Does a sum of classical squares stay positive?

(a) On the line, with [x, p] = i, let H be the Weyl-ordered operator with the symbol h = (3x² + p²)² + (1/2)p². Prove or refute the claim H ≥ 0, and enclose E₀, the infimum of ⟨H⟩.
(b) As in (a), with h = (3x² + p² − 2)² + (1/2)p².
(c) As in (a), with h = (3x² + p² − 3)² + (1/2)p².

Bounds are rounded outwards (lower ones down, upper ones up). Gaps and percentages come from the rounded numbers as printed.

(a) Expanded, h = 9x⁴ + 6x²p² + p⁴ + p²/2. Weyl ordering turns x²p² into px²p − 1/2. So H = p⁴ + 6px²p + (1/2)p² + 9x⁴ − 3.

H is real, so take ψ real. Products are reduced by parts: ∫fψψ′ = −½∫f′ψ², ∫fψ′ψ″ = −½∫f′ψ′² and ∫fψψ″ = ∫(½f″ψ² − fψ′²).

The squares
  ‖ψ″ − 3x²ψ + (9/5)ψ‖² = ⟨p⁴ + 6px²p − (18/5)p² + 9x⁴ − (54/5)x² − 69/25⟩
  (41/10)‖ψ′ + (66/41)xψ‖² = ⟨(41/10)p² + (2178/205)x² − 33/5⟩
  (36/205)‖xψ‖² = ⟨(36/205)x²⟩
add up to ⟨H − 159/25⟩, so E₀ ≥ 159/25 = 6.36.

The state e^(−5x²/6) has ⟨p⁴⟩ = 25/12, ⟨px²p⟩ = 3/4, ⟨p²⟩ = 5/6 and ⟨x⁴⟩ = 27/100, so E₀ ≤ 25/12 + 9/2 + 5/12 + 243/100 − 3 = 643/100 = 6.43.

So 6.360 ≤ E₀ ≤ 6.430, a gap of 1.1% of |E₀|. Numerically (uncertified) E₀ ≈ 6.4279. On the same scale the lower bound misses it by 1.1%, and the upper by 0.033%. The claim holds here. It can fail: the symbol x²p² gives px²p − 1/2, whose infimum is −1/4.

(b) Expanded, h = 9x⁴ + 6x²p² + p⁴ − 12x² − 7p²/2 + 4. So H = p⁴ + 6px²p − (7/2)p² + 9x⁴ − 12x² + 1.

The squares
  ‖ψ″ − 3x²ψ + (17/8)ψ‖² = ⟨p⁴ + 6px²p − (17/4)p² + 9x⁴ − (51/4)x² − 95/64⟩
  (3/4)‖ψ′ + xψ‖² = ⟨(3/4)p² + (3/4)x² − 3/4⟩
add up to ⟨H − 207/64⟩, so E₀ ≥ 207/64 > 3.234.

Mixing xψ′ into the squares does better:
  ‖ψ″ + 3x²ψ + (69/20)xψ′ + (33/20)ψ‖² = ⟨p⁴ + (2361/400)px²p − (27/4)p² + 9x⁴ − (423/20)x² + 303/100⟩
  (39/400)‖xψ′ + (23/39)ψ‖² = ⟨(39/400)px²p − 23/975⟩
  (13/4)‖ψ′ + (109/65)xψ‖² = ⟨(13/4)p² + (11881/1300)x² − 109/20⟩
  (7/650)‖xψ‖² = ⟨(7/650)x²⟩
These add up to ⟨H − 1343/390⟩, so E₀ ≥ 1343/390 > 3.443.

The state e^(−5x²/6) has ⟨p⁴⟩ = 25/12, ⟨px²p⟩ = 3/4, ⟨p²⟩ = 5/6, ⟨x⁴⟩ = 27/100 and ⟨x²⟩ = 3/10, so E₀ ≤ 25/12 + 9/2 − 35/12 + 243/100 − 18/5 + 1 = 1049/300 < 3.497.

So 3.443 ≤ E₀ ≤ 3.497, a gap of 1.5% of |E₀|. Numerically (uncertified) E₀ ≈ 3.4967. On the same scale the lower bounds 3.234 and 3.443 miss it by 7.5% and 1.5%, and the upper by 0.0086%. The claim holds here.

(c) Expanded, h = 9x⁴ + 6x²p² + p⁴ − 18x² − 11p²/2 + 9. So H = p⁴ + 6px²p − (11/2)p² + 9x⁴ − 18x² + 6.

The squares
  ‖ψ″ − 3x²ψ + (76/25)ψ‖² = ⟨p⁴ + 6px²p − (152/25)p² + 9x⁴ − (456/25)x² + 2026/625⟩
  (29/50)‖ψ′ + (16/29)xψ‖² = ⟨(29/50)p² + (128/725)x² − 8/25⟩
  (46/725)‖xψ‖² = ⟨(46/725)x²⟩
add up to ⟨H − 1924/625⟩, so E₀ ≥ 1924/625 > 3.078.

Mixing xψ′ into the squares does better:
  ‖ψ″ + 3x²ψ + (173/50)xψ′ + (41/25)ψ‖² = ⟨p⁴ + (14929/2500)px²p − (337/50)p² + 9x⁴ − (213/10)x² + 3769/1250⟩
  (71/2500)‖xψ′ − (36/71)ψ‖² = ⟨(71/2500)px²p + 963/44375⟩
  (31/25)‖ψ′ + (101/62)xψ‖² = ⟨(31/25)p² + (10201/3100)x² − 101/50⟩
  (29/3100)‖xψ‖² = ⟨(29/3100)x²⟩
These add up to ⟨H − 1769/355⟩, so E₀ ≥ 1769/355 > 4.983.

The state e^(−5x²/6) has ⟨p⁴⟩ = 25/12, ⟨px²p⟩ = 3/4, ⟨p²⟩ = 5/6, ⟨x⁴⟩ = 27/100 and ⟨x²⟩ = 3/10, so E₀ ≤ 25/12 + 9/2 − 55/12 + 243/100 − 27/5 + 6 = 503/100 = 5.03.

So 4.983 ≤ E₀ ≤ 5.030, a gap of 0.93% of |E₀|. Numerically (uncertified) E₀ ≈ 5.0290. On the same scale the lower bounds 3.078 and 4.983 miss it by 39% and 0.91%, and the upper by 0.020%. The claim holds here.